Ising model on the chain: how to share the energy among clusters

The infinite chain has a site at every integer x, and R is the distance between two sites. Each site has a spin σ = ±1, and H = Σ J σᵢσⱼ, counting each pair once, with couplings labelled by symmetry class.

class | R² | example | pairs per site
1 | 1 | 0 to 1 | 1
2 | 4 | 0 to 2 | 1
4 | 16 | −3 to 1 | 1

Bound the ground-state energy per site, E₀, for (J₁, J₂, J₄) = (−4, 1, 1), (3, 1, 1) and (8, 2, 1).

With spatial averages C = ⟨σᵢσⱼ⟩, the energy per site is E = J₁C₁ + J₂C₂ + J₄C₄. If a cluster's energy ε averages to E over its symmetry images, then E₀ ≥ min ε. Equal shares divide each coefficient by the number of such terms in the cluster. Optimized shares, from a linear program, move weight between terms that are congruent under the lattice's symmetries. Consistent marginals also allow differences of congruent products that are not in H, which average to zero too. Every bound is checked exactly on all states. The clusters need not be nested, and a site's letter also stands for its value.

sites | cluster | terms in C₁, C₂, C₄ | states up to symmetry
4 | a at −1, b at 0, c at 2, d at 3 | 2, 1, 1 | 10
5 | a at −1, b at 0, c at 1, d at 2, e at 3 | 4, 3, 1 | 20
7 | a at −2, b at −1, c at 0, d at 1, e at 2, f at 3, g at 4 | 6, 5, 3 | 72
9 | a at −3, b at −2, c at −1, d at 0, e at 1, f at 2, g at 3, k at 4, l at 5 | 8, 7, 5 | 272
11 | a at −4, b at −3, c at −2, d at −1, e at 0, f at 1, g at 2, k at 3, l at 4, m at 5, o at 6 | 10, 9, 7 | 1056

The 5-site cluster can be checked by hand. The table below lists its states up to symmetry and a flip of all spins, with their sums of the terms in C₁, C₂, C₄, and their energies.
For (−4, 1, 1), equal shares for (C₁, C₂, C₄) are (−1, 1/3, 1), which gives ε₁ ≥ −10/3. Adding (1/6)(ab + de) − (1/6)(bc + cd), which averages to 0, gives ε₁′ ≥ −3.
For (3, 1, 1), equal shares are (3/4, 1/3, 1), which gives ε₂ ≥ −17/6. Adding −(1/6)(ab + de) + (1/6)(bc + cd), which averages to 0, gives ε₂′ ≥ −5/2.
For (8, 2, 1), equal shares are (2, 2/3, 1), which gives ε₃ ≥ −17/3. Adding −(1/3)(ab + de) + (1/3)(bc + cd), which averages to 0, gives ε₃′ ≥ −5.

abcde | sums of its terms | 3ε₁ | 3ε₁′ | 12ε₂ | 6ε₂′ | 3ε₃ | 3ε₃′
+++++ | 4, 3, 1 | −6 | −6 | 60 | 30 | 33 | 33
++++− | 2, 1, −1 | −8 | −9 | 10 | 7 | 11 | 13
+++−+ | 0, 1, 1 | 4 | 4 | 16 | 8 | 5 | 5
+++−− | 2, −1, −1 | −10 | −9 | 2 | −1 | 7 | 5
++−++ | 0, −1, 1 | 2 | 4 | 8 | 0 | 1 | −3
++−+− | −2, 1, −1 | 4 | 5 | −26 | −15 | −13 | −15
++−−+ | 0, −3, 1 | 0 | 0 | 0 | 0 | −3 | −3
+−++− | −2, −1, −1 | 2 | 1 | −34 | −15 | −17 | −15
+−+−+ | −4, 3, 1 | 18 | 18 | −12 | −6 | −15 | −15
+−−−+ | 0, −1, 1 | 2 | 0 | 8 | 8 | 1 | 5

For (−4, 1, 1), take σ = −1 only where x ≡ 0, 1, 2, 3 mod 8 (8-site cell). Its moments (C₁, C₂, C₄) are (1/2, 0, −1), so E₀ ≤ −3. The table gives a lowest state of each cluster under equal shares, and its lower bounds. Gaps, in brackets, are relative to the ordering energy (a uniformly random configuration’s energy minus this one’s), 3. Consistent marginals gain nothing over optimized shares on these clusters. An entry “same” repeats the bound to its left.

sites | lowest state | equal | optimized
4 | ++−− | −6 (100%) | same
5 | +++−− | −10/3 (11%) | −3
7 | ++++−−− | −52/15 (16%) | −3
9 | +++++−−−− | −111/35 (5.7%) | −3
11 | ++++−−−−+++ | −148/45 (9.6%) | −3

So E₀ = −3. On 5 sites equal shares pick +++−−, which, averaged over the cluster's symmetries, gives ⟨bc⟩ = 0 but ⟨ab⟩ = 1, although these are congruent.

For (3, 1, 1), take σ = −1 only where x ≡ 0, 1, 3, 6 mod 8 (8-site cell). Its moments are (−1/2, 0, −1), so E₀ ≤ −5/2. Gaps, in brackets, are relative to the ordering energy, 5/2. Consistent marginals gain nothing over optimized shares on these clusters.

sites | lowest state | equal | optimized
4 | +−+− | −5 (100%) | same
5 | +−++− | −17/6 (13%) | −5/2
7 | +−++−+− | −14/5 (12%) | −5/2
9 | +−++−+−−+ | −37/14 (5.7%) | −5/2
11 | +−++−+−−+−+ | −121/45 (7.6%) | −5/2

So E₀ = −5/2.

For (8, 2, 1), take σ = −1 only where x ≡ 0 mod 2 (2-site cell). Its moments are (−1, 1, 1), so E₀ ≤ −5. Gaps, in brackets, are relative to the ordering energy, 5. Consistent marginals gain nothing over optimized shares on these clusters.

sites | lowest state | equal | optimized
4 | +−+− | −11 (120%) | same
5 | +−++− | −17/3 (13%) | −5
7 | +−++−+− | −89/15 (19%) | −5
9 | +−+−++−+− | −201/35 (15%) | −5
11 | +−++−+−−+−+ | −251/45 (12%) | −5

So E₀ = −5.

The linear programs for the two largest clusters took 0.1 s on 9 sites and 1 s on 11 sites.